Delsarte–Yudin bounds for 30 particles on the sphere S³ with the attractive–repulsive power law r² − 3r

N = 30 classical particles lie on the unit sphere in ℝ⁴, and r is the chord between two. The energy E sums r² − 3r over all 435 pairs, and E₀ is its minimum. Particles may coincide.

Bounds, including those on the energy's second difference in N, are rounded outwards (lower ones down, upper ones up). Gaps and the slack on the trial come from the printed bounds, and shares of the slack are rounded so that they add up.

Write r² − 3r as f(t), with t = x·y = 1 − r²/2. The zonal polynomials of S³ are P₁ = t, P₂ = (4t² − 1)/3, P₃ = 2t³ − t, P₄ = (16t⁴ − 12t² + 1)/5, P₅ = (16t⁵ − 16t³ + 3t)/3, … By the addition theorem, each structure factor S_k = 1 + (1/15) Σ_pairs P_k(t) is a sum of squares. For h = Σ c_k P_k,
E = 450 c₀ − 15 h(1) + Σ_pairs (f − h) + 15 Σ_(k≥1) c_k S_k,
so E₀ ≥ 450 c₀ − 15 h(1) if h ≤ f and c₁, c₂, … ≥ 0. Numerically f = −2.07 + 0.328 P₁ + 0.582 P₂ + 0.282 P₃ + 0.170 P₄ + 0.114 P₅ + 0.0821 P₆ + 0.0621 P₇ + 0.0487 P₈ + … No coefficient with 1 ≤ k ≤ 20 is below −10⁻⁵.

Linear programs find h, and interval arithmetic proves h ≤ f. The dual optimum (uncertified) gives a particle w partners at each contact point t, and its first negative S_k shows the least degree worth trying next.
degree | t (w) with w ≥ 0.01 | f(t) | lower bound | next S_k ≤ −0.002 (k ≤ 20) | seconds
1 | −0.034 (29) | −2.246 | −977.1 | S₂ = −8.6 | 0.04
2 | −1 (5.6), 0.196 (23.4) | −2, −2.196 | −938.9 | S₃ = −8.8 | 0.04
3 | −0.533 (13.7), 0.413 (15.3) | −2.187, −2.077 | −926.06 | S₄ = −3.8 | 0.05
4 | −1 (1.8), −0.339 (15), 0.491 (12.1) | −2, −2.231, −2.009 | −923.784 | S₅ = −3.0 | 0.05
5 | −0.76 (5.7), −0.153 (13.3), 0.538 (10) | −2.108, −2.25, −1.96 | −923.082 | S₉ = −1.6 | 0.04
9 | −0.799 (4.3), −0.438 (4.4), −0.083 (10.7), 0.545 (9.6) | −2.093, −2.212, −2.249, −1.952 | −923.033 | S₁₀ = −0.29 | 0.04
12 | −0.793 (4.5), −0.396 (4.7), −0.263 (0.38), −0.069 (9.8), 0.545 (9.6) | −2.095, −2.221, −2.242, −2.249, −1.952 | −923.032 | – | 0.05

The best of 300 descents has, numerically, 16 kinds of site, with t from −0.879 to 0.640. Its S_k start 1×10⁻⁷, 4.5×10⁻⁵, 0.0010, 0.0066, 0.050, 0.86, 3.3, 1.1. Its verified energy gives −923.032 ≤ E₀ ≤ −922.908. Random positions average −902.35, so the correlation energy (the amount that the upper bound saves) is 20.56. Relative to the correlation energy, the gap is 264% at degree 1, 78% at 2, 15% at 3, 4.3% at 4, 0.85% at 5, 0.61% at 9 and 0.60% at 12.

A short certificate is exactly
h = −2.08342 + 0.2966 P₁ + 0.5221 P₂ + 0.2003 P₃ + 0.0738 P₄ + 0.0213 P₅ + 0.0023 P₉,
with h ≤ f proved on 22 subintervals. It has h(1) = −0.96702 against f(1) = 0, so E₀ ≥ −923.034. Its slack on the trial is 0.126. From unrounded values, the S_k supply 29.7% of that, including S₃ (2.4%), S₄ (5.9%), S₅ (12.7%) and S₉ (8.4%). The table shares out the rest, assigning the trial's pairs to the nearest local minimum of f − h.
t | P₁, P₂, P₃, P₄, P₅, P₉ | f | h | pairs | share of slack
−0.802 | −0.802, 0.524, −0.23, −0.02, 0.18, −0.02 | −2.09126 | −2.09126 | 67 | 4.9%
−0.436 | −0.436, −0.08, 0.27, −0.141, −0.078, 0.109 | −2.21209 | −2.21210 | 75 | 2.2%
−0.081 | −0.081, −0.325, 0.08, 0.184, −0.078, −0.073 | −2.24912 | −2.24912 | 141 | 8.6%
0.545 | 0.545, 0.063, −0.221, −0.231, −0.062, −0.059 | −1.95182 | −1.95182 | 152 | 54.6%

The same h gives E₀ ≥ −1.04171N² + 0.48351N for every N.
N | lower | upper
28 | −803.1624 | −803.0637
29 | −862.057 | −861.953
30 | −923.034 | −922.908
31 | −986.095 | −985.941
32 | −1051.239 | −1051.073
With the best bounds for 30, this puts E₀(31) − 2E₀(30) + E₀(29) between −2.34 and −1.83.